Combining N-representability conditions on a budget: 10 electrons in 8 orbitals of disulfane with its S1–S2 bond stretched to 2.40 Å

Disulfane (H₂S₂, SMILES SS, with its heavy atoms numbered from the left), with its S1–S2 bond stretched from 2.04 to 2.40 Å. Bond lengths in Å: S1–H3, S2–H4 1.34. We keep 10 electrons in 8 delocalized RHF/cc-pVDZ orbitals, named by their main parts, and freeze the other 24. Filled in the mean field: 1 = σ(S1–H3) + σ(S2–H4) + σ(S1–S2), 2 = σ(S1–H3) − σ(S2–H4), 3 = σ(S1–S2), 4 = p(S1) − p(S2), 5 = p(S1) + p(S2). Empty: 6 = σ*(S1–S2), 7 = σ*(S1–H3) + σ*(S2–H4), 8 = σ*(S1–H3) − σ*(S2–H4).

H = Σ h_pq E_pq + ½ Σ (pq|rs)(E_pq E_rs − δ_qr E_ps), where E_pq = a_p†a_q + b_p†b_q, and a and b annihilate up and down electrons. Our bounds are for this finite model, defined by these rounded integrals, with h_pq = h_qp, (pq|rs) = (qp|rs) = (rs|pq) and all others zero. Repulsion integrals under 15 were replaced by their mean field. All energies are in millihartree.
h11 = −3616, h22 = −3498, h33 = −3435, h44 = −3088, h55 = −3078, h66 = −3126, h77 = −2701, h88 = −2707, h13 = −148, h14 = −28, h17 = −241, h26 = −73, h28 = −248, h37 = −42, h68 = −19
(11|11) = 405, (11|22) = 399, (11|33) = 344, (11|44) = 309, (11|55) = 309, (11|66) = 330, (11|77) = 353, (11|88) = 357, (22|22) = 406, (22|33) = 324, (22|44) = 298, (22|55) = 298, (22|66) = 311, (22|77) = 358, (22|88) = 362, (33|33) = 399, (33|44) = 327, (33|55) = 326, (33|66) = 378, (33|77) = 309, (33|88) = 310, (44|44) = 334, (44|55) = 334, (44|66) = 330, (44|77) = 286, (44|88) = 287, (55|55) = 335, (55|66) = 329, (55|77) = 286, (55|88) = 287, (66|66) = 385, (66|77) = 299, (66|88) = 300, (77|77) = 347, (77|88) = 350, (88|88) = 354
(12|12) = 198, (13|13) = 44, (14|14) = 19, (15|15) = 19, (16|16) = 27, (17|17) = 54, (18|18) = 53, (23|23) = 41, (24|24) = 18, (25|25) = 16, (26|26) = 15, (27|27) = 62, (28|28) = 65, (34|34) = 15, (35|35) = 15, (36|36) = 102, (37|37) = 21, (38|38) = 22, (45|45) = 130, (46|46) = 16, (56|56) = 16, (78|78) = 175
(11|26) = 21, (11|37) = 17, (11|68) = 17, (22|13) = −25, (22|37) = 16, (33|13) = 43, (33|17) = 35, (33|26) = 16, (33|28) = 36, (44|13) = 21, (44|17) = 38, (44|28) = 40, (55|13) = 20, (55|17) = 38, (55|28) = 40, (66|13) = 40, (66|17) = 47, (66|26) = 16, (66|28) = 49, (66|37) = −15, (77|13) = −16, (77|17) = −15, (77|28) = −20, (88|13) = −17, (88|17) = −17, (88|28) = −23, (88|37) = 16
(12|15) = 16, (12|16) = 32, (12|18) = −16, (12|23) = −72, (12|24) = −28, (12|27) = −21, (12|35) = −20, (12|36) = 81, (12|38) = 23, (12|45) = 93, (12|78) = 169, (13|17) = 24, (13|26) = 16, (13|28) = 26, (15|78) = 18, (16|18) = 15, (16|36) = 33, (16|45) = 31, (16|78) = 24, (17|28) = 59, (17|37) = −22, (18|27) = 57, (18|36) = 22, (18|38) = −22, (18|45) = 27, (18|78) = −29, (23|36) = −31, (23|45) = −36, (23|78) = −70, (24|45) = −17, (24|78) = −25, (27|36) = 25, (27|38) = −27, (27|45) = 30, (27|78) = −31, (28|37) = −27, (35|78) = −16, (36|45) = 92, (36|78) = 83, (38|78) = 20, (45|78) = 93, (48|78) = 15

What is the best lower bound on the energy E of the lowest singlet that we can find, if the conditions that we add to P, Q and G may cost 3000 in all? The variational 2-RDM (two-electron reduced density matrix) lower bound, or bootstrap, is a semidefinite program. Its unknowns are the one- and two-body moments (expectation values), and it minimizes ⟨H⟩ under conditions that the true state meets. The moments that it finds, the minimizer, need not be those of any state. They can be taken real, and averaged over spin rotations and the changes of orbitals' signs that leave H unchanged. We start with the sum rules ⟨N⟩ = 10, ⟨E_pq N⟩ = 10⟨E_pq⟩ and ⟨S²⟩ = 0, and with ⟨O†O⟩ ≥ 0 for every O that removes two electrons (the P condition), adds two (Q) or moves one (G).

For orbital 1, say, α1 = a1†a1, β1 = b1†b1, α1′ = 1 − α1, n1 = E11, m1 = 2 − n1, S1 is its spin, and z1, s1 and d1 project on zero, single and double occupation. A configuration lists the number of electrons in each orbital. The upper bound comes from a truncated configuration-interaction (CI) trial state, here multireference CISD (up to two electrons moved from 22222000 or 22022200), at −19555.262. Its main configurations, with their weights rounded down, are 22222000 95.3%, 22022200 2.3%, 11222011 0.58%, 12122200 0.27%, 20222002 0.19%, 21122011 0.19%. We build several such states with the help of full CI, which is affordable here, and pick one with a small error. Full CI also guides the search, by showing how much is left to gain. Numbers are computed in floating point unless they are called proved. Proved bounds are rounded outwards. Unproved energies and gains can be off by 1 in their last digit, as we round them so that they add up. Working uses the printed numbers, an expectation value given without working uses the unrounded moments, and a 0 may be a small number rounded.

P, Q and G give −19559.224, which leaves a gap of 3.962. We show a few of the moments, rounded, in units of 10⁻⁴. We mostly pick ones that differ a lot from the trial state's, or that a test below depends on.
moment | meaning | trial state | minimizer
m2n8 | holes in orbital 2 times electrons in orbital 8 | 160 | 272
n6n7 | electrons in σ*(S1–S2) times electrons in orbital 7 | 19 | 206
n6n8 | electrons in σ*(S1–S2) times electrons in orbital 8 | 18 | 172
n7n8 | electrons in orbital 7 times electrons in orbital 8 | 80 | 215
E87² | a pair from orbital 7 to orbital 8 | 81 | 69
E21E76 | electrons from orbital 1 to orbital 2 and from σ*(S1–S2) to orbital 7 | 8 | 59
E81E72 | electrons from orbital 1 to orbital 8 and from orbital 2 to orbital 7 | −720 | −832
Against the trial state, the minimizer changes the terms of H that move no electrons by +4.33. Among the others, it saves most on moving two electrons from orbitals 1 and 2 to orbitals 7 and 8 (−2.54), then two electrons from orbital 1 to σ*(S1–S2) and orbital 8 (−2.00), then two electrons from orbital 2 and σ(S1–S2) to σ*(S1–S2) and orbital 7 (−1.59).
With K = n6 + n7 + n8 electrons excited, ⟨K(K − 1)⟩/⟨K⟩ would be 1 for double excitations alone. It is 1.04 in the trial state and 1.97 in the minimizer, whose excitations come in larger bunches.

Erdahl's T1 condition is ⟨O†O + OO†⟩ ≥ 0 for any sum O of products of three annihilators. The three-body terms cancel. T2 is like T1, but for products of a creator followed by two annihilators. The negative eigenvalues of the whole T1 matrix, over spin orbitals, add up to −1356 in those units, with most weight on products of the orbitals 278 (6%), 178 (6%), 268 (5%) and 128 (5%). Those of T2 add up to −9177, led by 6†17 (2%), 1†28 (2%), 6†28 (2%) and 8†18 (2%).

To find the numbered tests, we scan thousands of simple inequalities at the minimizer, and pick a few that it breaks, favouring short ones with a large estimated gain.

(1) An orbital that is empty or doubly occupied acts as a spin ½ (Anderson's pseudospin), which adding a pair flips. W = ¼[(n7 − 1)(n8 − 1) + (E78² + E87²)] is a product of the pseudospins of orbitals 7 and 8. It is ¼ or −¾ if neither is singly occupied, and otherwise 0. So W ≤ ¼(1 − s7).
⟨¼(1 − s7) − W⟩ = ⟨¼ n8 + ½ d7 − ¼ n7n8 − ½ E87²⟩ = ¼(203) + ½(66) − ¼(215) − ½(69) = −4.5, which is impossible. The trial state gives 2.4.

(2) This tests the amplitude for moving two electrons from orbital 1 and σ*(S1–S2) to orbitals 2 and 7 with the T1 operators u = b2a7a8, v = b1a6a8 and w = a1b6a8, writing (u,v) for ⟨u†v + vu†⟩.
(u,u) = ⟨β2α7α8 + β2′α7′α8′⟩ = ⟨½ m2 − ¼ m2n7 − ¼ m2n8 + ¼ n7n8 − ⅓ S2·S7 − ⅓ S2·S8 + ⅓ S7·S8⟩ = ½(196) − ¼(262) − ¼(272) + ¼(215) − ⅓(−12) − ⅓(1) + ⅓(−40) ≈ 8.6
(v,v) = ⟨β1α6α8 + β1′α6′α8′⟩ = ⟨½ m1 − ¼ m1n6 − ¼ m1n8 + ¼ n6n8 − ⅓ S1·S6 − ⅓ S1·S8 + ⅓ S6·S8⟩ = ½(203) − ¼(229) − ¼(244) + ¼(172) − ⅓(0) − ⅓(4) + ⅓(−8) = 22.25
(w,w) = ⟨α1β6α8 + α1′β6′α8′⟩ = ⟨½ m1 − ¼ m1n6 − ¼ m1n8 + ¼ n6n8 − ⅓ S1·S6 + ⅓ S1·S8 − ⅓ S6·S8⟩ = ½(203) − ¼(229) − ¼(244) + ¼(172) − ⅓(0) + ⅓(4) − ⅓(−8) ≈ 30
(u,v) = ⟨a7†b2†b1a6⟩ = ⟨⅓ E21E76 + ⅙ E71E26⟩ = ⅓(59) + ⅙(15) ≈ 22.2
(u,w) = ⟨−a7†b2†b6a1⟩ = ⟨−⅙ E21E76 − ⅓ E71E26⟩ = −⅙(59) − ⅓(15) ≈ −14.8
(v,w) = ⟨−a1†b6†b1a6⟩ = ⟨⅔ S1·S6⟩ = ⅔(0) = 0
For O = 3u − 2v + w, (O,O) = 9(8.6) + 4(22.25) + 30 − 12(22.2) + 6(−14.8) − 4(0) ≈ −159, which is impossible. The trial state gives 156.

(3) This tests the amplitude for moving a pair from orbital 7 to orbital 8 with the T2 operators u = b8†b1a7, v = b7†b1a8 and w = a1†a6a7.
(u,u) = ⟨β1α7β8′ + β1′α7′β8⟩ = ⟨½ n7 − ¼ m1n7 + ¼ m1n8 − ¼ n7n8 − ⅓ S1·S7 − ⅓ S1·S8 + ⅓ S7·S8⟩ = ½(210) − ¼(246) + ¼(244) − ¼(215) − ⅓(3) − ⅓(4) + ⅓(−40) ≈ 35
(v,v) = ⟨β1β7′α8 + β1′β7α8′⟩ = ⟨½ n8 + ¼ m1n7 − ¼ m1n8 − ¼ n7n8 − ⅓ S1·S7 − ⅓ S1·S8 + ⅓ S7·S8⟩ = ½(203) + ¼(246) − ¼(244) − ¼(215) − ⅓(3) − ⅓(4) + ⅓(−40) ≈ 33
(w,w) = ⟨α1′α6α7 + α1α6′α7′⟩ = ⟨1 − ½ m1 − ½ n6 − ½ n7 + ¼ m1n6 + ¼ m1n7 + ¼ n6n7 − ⅓ S1·S6 − ⅓ S1·S7 + ⅓ S6·S7⟩ = 10000 − ½(203) − ½(643) − ½(210) + ¼(229) + ¼(246) + ¼(206) − ⅓(0) − ⅓(3) + ⅓(−2) ≈ 9641
(u,v) = ⟨−a8†b8†b7a7⟩ = ⟨−½ E87²⟩ = −½(69) = −34.5
(u,w) = ⟨a6†b8†b1a1⟩ = ⟨½ E61E81⟩ = ½(−873) = −436.5
(v,w) = 0
For O = 20u + 16v + w, (O,O) = 400(35) + 256(33) + 9641 + 640(−34.5) + 40(−436.5) + 32(0) = −7451, which is impossible. The trial state gives 10943. Mixing in 7451/18394 ≈ 41% of the trial state would repair it, so alone it can close at most that much of the gap.

(4) This tests the amplitude for moving two electrons from orbital 1 and σ*(S1–S2) to orbitals 2 and 7 with the T1 operators u = b2a7a8, v = b1a6a8 and w = b2a4a8.
(u,u) = ⟨β2α7α8 + β2′α7′α8′⟩ = ⟨½ m2 − ¼ m2n7 − ¼ m2n8 + ¼ n7n8 − ⅓ S2·S7 − ⅓ S2·S8 + ⅓ S7·S8⟩ = ½(196) − ¼(262) − ¼(272) + ¼(215) − ⅓(−12) − ⅓(1) + ⅓(−40) ≈ 8.6
(v,v) = ⟨β1α6α8 + β1′α6′α8′⟩ = ⟨½ m1 − ¼ m1n6 − ¼ m1n8 + ¼ n6n8 − ⅓ S1·S6 − ⅓ S1·S8 + ⅓ S6·S8⟩ = ½(203) − ¼(229) − ¼(244) + ¼(172) − ⅓(0) − ⅓(4) + ⅓(−8) = 22.25
(w,w) = ⟨β2α4α8 + β2′α4′α8′⟩ = ⟨½ n8 + ¼ m2m4 − ¼ m2n8 − ¼ m4n8 − ⅓ S2·S4 − ⅓ S2·S8 + ⅓ S4·S8⟩ = ½(203) + ¼(64) − ¼(272) − ¼(76) − ⅓(1) − ⅓(1) + ⅓(−2) ≈ 29.2
(u,v) = ⟨a7†b2†b1a6⟩ = ⟨⅓ E21E76 + ⅙ E71E26⟩ = ⅓(59) + ⅙(15) ≈ 22.2
(u,w) = ⟨−a7†a4β2′ + a7†a4α8⟩ = ⟨−⅓ E74m2 + ⅙ E74n8 + ⅙ E72E24 − ⅙ E84E78⟩ = −⅓(60) + ⅙(87) + ⅙(22) − ⅙(−82) ≈ 11.8
(v,w) = ⟨a6†b1†b2a4⟩ = ⟨⅓ E12E64 + ⅙ E62E14⟩ = ⅓(−11) + ⅙(−18) ≈ −6.7
For O = 3u − 2v − w, (O,O) = 9(8.6) + 4(22.25) + 29.2 − 12(22.2) − 6(11.8) + 4(−6.7) ≈ −168, which is impossible. The trial state gives 192.

T2′ extends T2 by letting each of its two squares add its own single annihilators, on any of the same orbitals, to O. Braces limit O to some orbitals. Three sets in braces give the orbitals for each of O's three factors. We can ask that a few orbitals have a positive reduced density matrix, with only the electron numbers and spins that the other orbitals can complete. Its higher moments are new unknowns, shared with any other condition on those orbitals.
A condition's cost is its number of Lagrange multipliers: one for an equation or inequality, and r(r + 1)/2 for each spin block with r rows, which makes 6304 for P, Q and G. Its least eigenvalue is that of its matrix at the current minimizer, in the moments' units, with a row for each distinct product of operators. Its gain is the rise in the bound when we add it and solve again. A density matrix has a row for each allowed state. Higher moments are chosen to make the least eigenvalue as large as possible, even where kept conditions share them.
These are the candidates, each tried on its own. Some come from the tests. The others are of types drawn at random, with any orbitals picked from many choices for a large estimated gain, at this minimizer or at the one with another candidate added.
condition | cost | least eigenvalue | gain
(a) (3) alone | 1 | – | 0.087
(b) (2) with any coefficients | 6 | −11 | 0.050
(c) T2′ on {4,7,8} | 606 | −18 | 0.121
(d) T1 on {1,2,6,7,8} | 875 | −32 | 0.534
(e) density matrix of {1,3,6,8} | 902 | −1.4 | 0.751
(f) density matrix of {1,6,7,8} | 902 | −1.3 | 0.482
(g) T2′ on {2,4,6,7,8}†{2}{1,7,8} | 1023 | −13 | 0.162
(h) density matrices of {1,2,6,7} and {1,3,6,8} | 1804 | −1.4 | 1.050

Do the gains add? We try some pairs.
conditions | cost | sum of their gains | gain together
(a) and (b) | 7 | 0.137 | 0.139
(a) and (c) | 607 | 0.208 | 0.207
(a) and (h) | 1805 | 1.137 | 1.050
(b) and (c) | 612 | 0.171 | 0.178
(b) and (f) | 908 | 0.532 | 0.493
(b) and (h) | 1810 | 1.100 | 1.050
(c) and (d) | 1481 | 0.655 | 0.678
(c) and (e) | 1508 | 0.872 | 0.846
(d) and (e) | 1777 | 1.285 | 0.986
(d) and (f) | 1777 | 1.016 | 0.737
(f) and (h) | 2706 | 1.532 | 1.374
(g) and (h) | 2827 | 1.212 | 1.138
Of these pairs, (d) and (e) overlap most, by 0.299. (c) and (d) help each other most, by 0.023.

These are all the combinations that fit the budget and leave no room for another candidate.
conditions | cost | sum of their gains | gain together
(a), (b), (c), (d) and (e) | 2390 | 1.543 | 1.079
(a), (b), (c), (d) and (f) | 2390 | 1.274 | 0.853
(a), (b), (c), (d) and (g) | 2511 | 0.954 | 0.690
(a), (b), (c), (e) and (f) | 2417 | 1.491 | 1.183
(a), (b), (c), (e) and (g) | 2538 | 1.171 | 0.919
(a), (b), (c), (f) and (g) | 2538 | 0.902 | 0.676
(a), (b), (c) and (h) | 2417 | 1.308 | 1.139
(a), (b), (d), (e) and (f) | 2686 | 1.904 | 1.185
(a), (b), (d), (e) and (g) | 2807 | 1.584 | 1.040
(a), (b), (d), (f) and (g) | 2807 | 1.315 | 0.786
(a), (b), (d) and (h) | 2686 | 1.721 | 1.140
(a), (b), (e), (f) and (g) | 2834 | 1.532 | 1.153
(a), (b), (e) and (h) | 2713 | 1.938 | 1.050
(a), (b), (f) and (h) | 2713 | 1.669 | 1.374
(a), (b), (g) and (h) | 2834 | 1.349 | 1.138
We keep (a), (b), (f) and (h). Adding up the separate gains would have chosen (a), (b), (e) and (h), and lost 0.324.

The gap is now 2.588. What is still wrong with the minimizer?
moment | meaning | trial state | minimizer
m2n8 | holes in orbital 2 times electrons in orbital 8 | 160 | 249
n6n7 | electrons in σ*(S1–S2) times electrons in orbital 7 | 19 | 141
n6n8 | electrons in σ*(S1–S2) times electrons in orbital 8 | 18 | 123
E72E63 | electrons from orbital 2 to orbital 7 and from σ(S1–S2) to σ*(S1–S2) | −629 | −870
E84E78 | electrons from orbital 4 to orbital 8 and from orbital 8 to orbital 7 | 0 | −101
Against the trial state, the minimizer changes the terms of H that move no electrons by +3.97. Among the others, it saves most on moving two electrons from orbital 2 and σ(S1–S2) to σ*(S1–S2) and orbital 7 (−1.21), then two electrons from orbitals 1 and 2 to orbitals 7 and 8 (−0.98), then a pair from orbital 2 to orbital 8 (−0.86).
⟨K(K − 1)⟩/⟨K⟩ is 1.63, against 1.04 in the trial state.

The negative eigenvalues of T1 add up to −664, led by 278 (10%), 128 (7%), 268 (6%) and 478 (5%). Those of T2 add up to −4719, led by 3†48 (2%), 3†28 (2%), 7†28 (2%) and 2†48 (2%).

(5) This tests the amplitude for moving an electron from orbital 4 to orbital 7 with the T1 operators u = a2a7a8 and v = a2a4a8.
(u,u) = ⟨α2α7α8 + α2′α7′α8′⟩ = ⟨½ m2 − ¼ m2n7 − ¼ m2n8 + ¼ n7n8 + ⅓ S2·S7 + ⅓ S2·S8 + ⅓ S7·S8⟩ = ½(187) − ¼(220) − ¼(249) + ¼(166) + ⅓(−13) + ⅓(6) + ⅓(−47) = −0.25, which is already impossible
(v,v) = ⟨α2α4α8 + α2′α4′α8′⟩ = ⟨½ n8 + ¼ m2m4 − ¼ m2n8 − ¼ m4n8 + ⅓ S2·S4 + ⅓ S2·S8 + ⅓ S4·S8⟩ = ½(198) + ¼(76) − ¼(249) − ¼(86) + ⅓(3) + ⅓(6) + ⅓(−5) ≈ 36
(u,v) = ⟨−a7†a4α2′ + a7†a4α8⟩ = ⟨−⅙ E74m2 + ⅙ E74n8 − ⅙ E72E24 − ⅙ E84E78⟩ = −⅙(66) + ⅙(94) − ⅙(27) − ⅙(−101) = 17
For O = 2u − v, (O,O) = 4(−0.25) + 36 − 4(17) = −33, which is impossible. The trial state gives 49.

(6) This tests the amplitude for moving an electron from orbital 4 to orbital 7 with the T2 operators u = b4†a4a7, v = b8†a4a8 and w = b8†a7a8.
(u,u) = ⟨α4β4′α7 + α4′β4α7′⟩ = ⟨½ m4 − z4 + ⅔ S4·S7⟩ = ½(54) − 23 + ⅔(−3) = 2
(v,v) = ⟨α4α8β8′ + α4′α8′β8⟩ = ⟨½ n8 − d8 + ⅔ S4·S8⟩ = ½(198) − 59 + ⅔(−5) ≈ 37
(w,w) = ⟨α7α8β8′ + α7′α8′β8⟩ = ⟨½ n8 − d8 + ⅔ S7·S8⟩ = ½(198) − 59 + ⅔(−47) ≈ 8.7
(u,v) = ⟨−a7†b8†b4a8⟩ = ⟨−⅙ E74n8 − ⅓ E84E78⟩ = −⅙(94) − ⅓(−101) = 18
(u,w) = ⟨a4†b8†b4a8⟩ = ⟨−⅔ S4·S8⟩ = −⅔(−5) ≈ 3.3
(v,w) = ⟨a7†a4α8 − a7†a4β8⟩ = ⟨−⅙ E74n8 − ⅓ E84E78⟩ = −⅙(94) − ⅓(−101) = 18
For O = 3u − 2v + w, (O,O) = 9(2) + 4(37) + 8.7 − 12(18) + 6(3.3) − 4(18) = −93.5, which is impossible. The trial state gives 183.

Leaving out each addition in turn would lose 0.000, 0.000, 0.324 and 0.881. So (2) with any coefficients, for one, could now be dropped. For comparison, P, Q and G would leave 1.591 with all of T1 at a cost of 15792, or 0.417 with all of T2′ at a cost of 164856.

For the conditions that we kept, the Lagrange multipliers write H as a constant plus terms with nonnegative expectation values (a sum-of-squares certificate, too long to print). Rounding them and the trial state, checking in exact arithmetic and rounding the result outwards proves −19557.851 ≤ E ≤ −19555.262.
Evaluating the certificate in the trial state shows where the remaining gap is, rounded so as to add up: 0.243 in P, 0.624 in Q, 1.347 in G, 0.144 in the density matrix of {1,6,7,8} and 0.230 in the density matrices of {1,2,6,7} and {1,3,6,8}. The other conditions have under 0.001 each. Full CI gives −19555.632, so 0.370 of the gap is the trial state's own error.